A two-dimensional exciton on an ionized donor: a moment bootstrap for the energy, and which identities to add

Particles 1 and 2 move in the xy plane with masses 1 and 50 and charges −1 and 1, around a fixed particle 3 of charge 1. The distances of 1 and 2 from 3 are a and b, and from each other u. Throughout, ∇² stands for Σ∇ᵢ²/mᵢ and ∇f·∇g for Σ∇ᵢf·∇ᵢg/mᵢ, summed over the moving particles. E is the ground-state energy. In units with ħ = 1, in which the Coulomb energy of unit charges at unit distance is 1,
  H = −∇²/2 + V, with V = −1/a + 1/b − 1/u.
A large variational calculation gives E ≈ −2.632 (computed), and the continuum starts at −2. The task is to prove a lower bound without a basis set.

The configurations are |a − b| ≤ u ≤ a + b. The cosines of the triangle's angles at 1, 2 and 3 are c₁ = (a² + u² − b²)/(2au), c₂ = (b² + u² − a²)/(2bu) and c = (a² + b² − u²)/(2ab). The lowest state is unique and has no nodes, so it is a function of a, b and u. With Δ = ∇²,
  |∇a|² = 1, |∇b|² = 1/50, |∇u|² = 51/50, ∇a·∇b = 0, ∇a·∇u = c₁, ∇b·∇u = c₂/50, Δa = 1/a, Δb = 1/(50b), Δu = 51/(50u).

Let ψ be the lowest state, ⟨X⟩ the mean of X with weight |ψ|², and g = ∇ ln ψ. For any function f, ⟨f(H − E)⟩ = 0, which after integrating by parts reads
  ⟨f|g|²/2 + f(V − E) − Δf/4⟩ = 0.
For any vector field Y, integrating by parts gives
  ⟨Y·g + div Y/2⟩ = 0,
where div(h∇v) = ∇h·∇v + hΔv. Here Y and ∇f must stay bounded near the charges, have no jumps, and grow at most like a power, so that no boundary term is left. The bootstrap keeps a few of these identities, forgets that they come from a wave function, and allows any probability distribution of the configuration and of g that satisfies them. The bound is the lowest energy of any allowed distribution. An identity that this distribution already satisfies can't improve it alone. One that it violates may not either, if other distributions tie with it. To prove a bound, add the identities with multipliers, so that f and Y become sums, and κ multiplies the virial theorem, ⟨|g|²/2 − V′/2⟩ = 0, where V′ is the derivative of V with respect to a dilation, which multiplies each term by its degree in length. Completing the square in g gives
  ⟨f(V − E) − κV′/2 − Δf/4 + div Y/2 − |Y|²/(2(f + κ))⟩ ≤ 0, provided that f ≥ 0 and f + κ ≥ 0.
So if the function in these brackets is nowhere negative with E₀ in place of E, then (E − E₀)⟨f⟩ ≥ 0, and E ≥ E₀. “Proved” means that this was verified rigorously for all configurations by Bernstein subdivision. Proved bounds are rounded down, and the gaps and their percentages come from the bounds and E as printed. Limits are for ε → 0⁺, and a vanishing probability can still add to a mean that is large there. The distributions are rounded, so they meet even the kept identities only to within about 3% of their terms.

Each round scans a list of 29 simple identities for single additions, taking each f with its matching Y. It also looks for groups, by adding all the identities up to some degree and, if they gain, dropping the least useful in turn. It sets aside additions that gain too little, are numerically doubtful, or would bring more than 8 new identities or 20 in all. Of the rest it keeps the one with the largest estimate of ln(old gap/new gap)/(n + 1), even if another has a better bound. Here n is the number of identities added, and the gap is to the computed E. Any other additions shown are picked afterwards, and only if their bounds are worse and don't nearly tie. The tests on the distributions also come afterwards, and play no part in the choice.

Start with (1), (2), (3) and (4):
  (1) f = 1: ⟨|g|²⟩/2 − ⟨1/a⟩ + ⟨1/b⟩ − ⟨1/u⟩ − E = 0.
  (2) Y = ∇a: ⟨∇a·g⟩ + ⟨1/a⟩/2 = 0.
  (3) Y = ∇b: ⟨∇b·g⟩ + ⟨1/b⟩/100 = 0.
  (4) Y = ∇u: ⟨∇u·g⟩ + 51⟨1/u⟩/100 = 0.
With f = 1 and Y = 2∇a + 1.97∇u, E ≥ −8 is proved, which leaves a gap of 5.4 to the computed E.
The allowed distribution with the lowest energy is about this one (computed), which no wave function has:
  probability 0.5 at a = 0.5, b = 1/ε, u = 1/ε + 0.5 (particle 2 far away, in line on opposite sides of 3), with g = −2∇a − 1.97∇u
  probability 0.5 at a = 1/ε + 0.5, b = 1/ε, u = 0.5 (both far away, in line on the same side of 3), with g = −2∇a − 1.97∇u
  probability 6.9ε at a = ε, b = 0.5 + ε, u = 0.5 (particle 1 at 3, in line on the same side of 3), with g = −2∇a − 1.97∇u
  probability 6.8ε at a = 0.5 + ε, b = 0.5, u = ε (particles 1 and 2 together), with g = −2∇a − 1.97∇u

Round 1. Some of the candidate identities, tested on this distribution with E = −8:
  (5) Y = u∇a: ⟨u∇a·g⟩ + ⟨u/a⟩/2 + ⟨c₁⟩/2 = 0.
    Here the left side tends to −∞.
  (6) Y = u∇u: ⟨u∇u·g⟩ + 51/50 = 0.
    Here the left side tends to −∞.
  (7) f = b: ⟨b|g|²⟩/2 − ⟨1/b⟩/200 + 1 − ⟨b/a⟩ − ⟨b/u⟩ − E⟨b⟩ = 0.
    Here the left side tends to +∞.
  (8) Y = b∇u: ⟨b∇u·g⟩ + 51⟨b/u⟩/100 + ⟨c₂⟩/100 = 0.
    Here the left side tends to −∞.
  (9) f = a: ⟨a|g|²⟩/2 − ⟨1/a⟩/4 − 1 + ⟨a/b⟩ − ⟨a/u⟩ − E⟨a⟩ = 0.
    Here the left side tends to +∞.
  (10) The virial theorem, from ⟨[H, G]⟩ = 0 for the generator G of dilations: ⟨|g|²⟩/2 − ⟨1/a⟩/2 + ⟨1/b⟩/2 − ⟨1/u⟩/2 = 0.
    Here the left side is 7.92 − 3.95 + 0 − 3.90 ≈ 0.07.
  (11) f = u²: ⟨u²|g|²⟩/2 − 51/50 − ⟨u²/a⟩ + ⟨u²/b⟩ − ⟨u⟩ − E⟨u²⟩ = 0.
    Here the left side tends to +∞.
  (12) Y = u²∇a: ⟨u²∇a·g⟩ + ⟨u²/a⟩/2 + ⟨uc₁⟩ = 0.
    Here the left side tends to −∞.
  (13) Y = u²∇b: ⟨u²∇b·g⟩ + ⟨u²/b⟩/100 + ⟨uc₂⟩/50 = 0.
    Here the left side tends to −∞.
  (14) Y = u²∇u: ⟨u²∇u·g⟩ + 153⟨u⟩/100 = 0.
    Here the left side tends to −∞.
Adding identities to those kept so far would give (computed):
  (5), (6), (7), (8) and (9): E ≥ −3.2
  (10): no gain (meaning under about 1% of what is left to gain)
  (11), (12), (13) and (14): no gain
Keep (5), (6), (7), (8) and (9). Leaving one of them out would give, for example (computed):
  (5), (7), (8) and (9) alone: no gain
With f = 1 + 0.8a + 5.32b and Y = (2.55 + 10.7u)∇a + 6∇b + (2.9 + 12b − 9.3u)∇u, E ≥ −3.19 is proved, which leaves a gap of 0.56.

Round 2. Some of the candidate identities:
  (15) Y = b∇a: ⟨b∇a·g⟩ + ⟨b/a⟩/2 = 0.
  (16) Y = b∇b: ⟨b∇b·g⟩ + 1/50 = 0.
  (17) Y = a∇a: ⟨a∇a·g⟩ + 1 = 0.
  (18) Y = a∇u: ⟨a∇u·g⟩ + 51⟨a/u⟩/100 + ⟨c₁⟩/2 = 0.
  (19) f = u: ⟨u|g|²⟩/2 − 51⟨1/u⟩/200 − 1 − ⟨u/a⟩ + ⟨u/b⟩ − E⟨u⟩ = 0.
  (20) Y = u∇b: ⟨u∇b·g⟩ + ⟨u/b⟩/100 + ⟨c₂⟩/100 = 0.
Adding identities to those kept so far would give (computed):
  (15), (16), (17) and (18): E ≥ −2.87
  (17): E ≥ −3.12
  (19) and (20): no gain
Keep (15), (16), (17) and (18). Leaving one of them out would give, for example (computed):
  (15), (16) and (17) alone: E ≥ −3.06
  (15), (16) and (18) alone: E ≥ −3.07
With f = 1 + 0.006a + 3.7b and Y = (2.2 − 3.5a + 4b + 3.49u)∇a + (32b − 15)∇b + (2.2 + 3.6a + 3.7b − 3.6u)∇u, E ≥ −2.89 is proved, which leaves a gap of 0.26.

Round 3. Some of the candidate identities:
  (21) f = a²: ⟨a²|g|²⟩/2 − 1 + ⟨a²/b⟩ − ⟨a²/u⟩ − ⟨a⟩ − E⟨a²⟩ = 0.
  (22) Y = a²∇a: ⟨a²∇a·g⟩ + 3⟨a⟩/2 = 0.
  (23) Y = a²∇b: ⟨a²∇b·g⟩ + ⟨a²/b⟩/100 = 0.
  (24) Y = a²∇u: ⟨a²∇u·g⟩ + 51⟨a²/u⟩/100 + ⟨ac₁⟩ = 0.
Adding identities to those kept so far would give (computed):
  (21), (22), (23) and (24): E ≥ −2.789
  (10): no gain
  (20): no gain
Keep (21), (22), (23) and (24). Leaving one of them out would give, for example (computed):
  (21), (22) and (24) alone: E ≥ −2.796
With f = 1 − 0.4a + 4.35b + 0.9a² and Y = (1.9 − 3.5a + 6b + 2.7u − 0.08a²)∇a + (−18 + 37b − 4a²)∇b + (2.41 + 4.5a + 2.6b − 2.75u + 2a²)∇u, E ≥ −2.796 is proved, which leaves a gap of 0.16.
One more round was tried, but did not end in a better proved bound.

With 17 identities, the gap is 3.1% of the first one, and 26% of the binding energy.